Hydrogen at the focus of a hard half spheroid

Let r₁ and r₂ be the distances from z = −0.5 and z = 0.5 on the axis. An electron is kept to r₁ + r₂ < 5 and z > 0, with ψ = 0 on the boundary and H = −½∇² − 1/r₂, in atomic units. Enclose E, the lowest level with L_z = 1, in the 3D continuum.

Bounds are rounded outwards (lower ones down, upper ones up), as are the least and greatest ratios before they are added. Gaps come from the printed numbers.

Removing the wall gives E ≥ −1/8. The ball of radius 0.5 about the nucleus fits inside, so a local-energy bound in it gives E ≤ 36.66. The ball of radius 2.5 contains the cavity, so a local-energy bound in it gives E ≥ 0.8519.

With ξ, η = (r₁ ± r₂) and ψ = (x + iy) f(ξ)g(η), 2r₁r₂(H − ε)ψ/ψ = α(ξ) + β(η), where
  αf = (1 − ξ²)f″ − 4ξf′ − (½εξ² + ξ)f,
  βg = (η² − 1)g″ + 4ηg′ + (½εη² − η)g.
For positive f and g that vanish at the wall, min α + min β ≥ 0 proves E ≥ ε, and max α + max β ≤ 0 proves E ≤ ε, since (H − ε)ψ/ψ then has one sign (Barta). Put ξ = 1 + 4t in f and η = 1 − t in g, with derivatives in t from now on. When a quotient's numerator and denominator are expanded in t^j(1 − t)^(n − j), it is a weighted mean of the ratios of their coefficients.

At ε = 1.7:
  αf = −(½t + t²)f″ − (1 + 4t)f′ − (1.85 + 10.8t + 13.6t²)f, and a finite α needs f″(1) = −(10/3)f′(1),
  f = (1 − t)(3 + 7t − 7t² − 2t³ + 2t⁴) = 3 + 4t − 14t² + 5t³ + 4t⁴ − 2t⁵,
  α = (−9.55 − 23.35t + 28.55t² − 13.9t³ + 33.1t⁴ + 5.6t⁵ − 27.2t⁶)/(3 + 7t − 7t² − 2t³ + 2t⁴),
  with ratios −9.55/3 ≈ −3.183, −80.65/25 ≈ −3.226, −231.45/73 ≈ −3.171, −324.2/100 ≈ −3.242, −214.05/69 ≈ −3.102, −29.75/23 ≈ −1.293, −6.75/3 ≈ −2.250.
  βg = −(2t − t²)g″ − (4 − 4t)g′ − (0.15 + 0.7t − 0.85t²)g, and a finite β needs g″(1) = 0,
  g = (1 − t),
  β = 3.85 − 0.7t + 0.85t²,
  with ratios 3.85/1 ≈ 3.850, 7/2 ≈ 3.500, 4/1 ≈ 4.000.
Since −3.25 + 3.50 > 0, E ≥ 1.7.

At ε = 2.1:
  αf = −(½t + t²)f″ − (1 + 4t)f′ − (2.05 + 12.4t + 16.8t²)f,
  f = (1 − t)(2 + 9t − 8t² − 2t³ + 2t⁴) = 2 + 7t − 17t² + 6t³ + 4t⁴ − 2t⁵,
  α = (−11.1 − 27.25t + 21.2t² − 45.9t³ + 75.1t⁴ + 8.8t⁵ − 33.6t⁶)/(2 + 9t − 8t² − 2t³ + 2t⁴),
  with ratios −11.1/2 ≈ −5.550, −93.85/21 ≈ −4.469, −281.55/67 ≈ −4.202, −455.6/96 ≈ −4.746, −374.4/68 ≈ −5.506, −96.75/23 ≈ −4.207, −12.75/3 ≈ −4.250.
  βg = −(2t − t²)g″ − (4 − 4t)g′ + (0.05 − 1.1t + 1.05t²)g,
  g = (1 − t),
  β = 4.05 − 1.1t + 1.05t²,
  with ratios 4.05/1 ≈ 4.050, 7/2 ≈ 3.500, 4/1 ≈ 4.000.
Since −4.20 + 4.05 < 0, E ≤ 2.1.

Polynomials fitted to flatten α and β do better, and are checked exactly. Numerical solutions guide the fits and each ε. The ranges are taken at ε ≈ E, and gaps are relative to the rise 2.01 above the free level. Degree 2 gave no enclosure.
degree | range of α | range of β | lower | upper | relative gap | seconds
3 | 5.3 | 0.26 | 1.5 | 3.6 | 1.0 | 0.2
4 | 0.81 | 0.071 | 1.75 | 2.04 | 0.14 | 0.2
6 | 0.033 | 0.0031 | 1.8852 | 1.8943 | 0.0045 | 0.1
8 | 1.4e-4 | 1.4e-4 | 1.889678 | 1.889749 | 3.5e-5 | 0.1
11 | 1.4e-5 | 1.1e-6 | 1.8897104 | 1.8897144 | 2.0e-6 | 0.2
15 | 1.1e-7 | 1.6e-9 | 1.889712395 | 1.889712423 | 1.4e-8 | 0.2
α and β approach the separation constants −3.780 and 3.780 (uncertified).

Varying the wall's ξ:
wall's ξ | lower | upper
3.8 | 3.64105 | 3.64106
5 | 1.88971 | 1.88972
6.6 | 0.94385 | 0.94386
8.2 | 0.52509 | 0.52511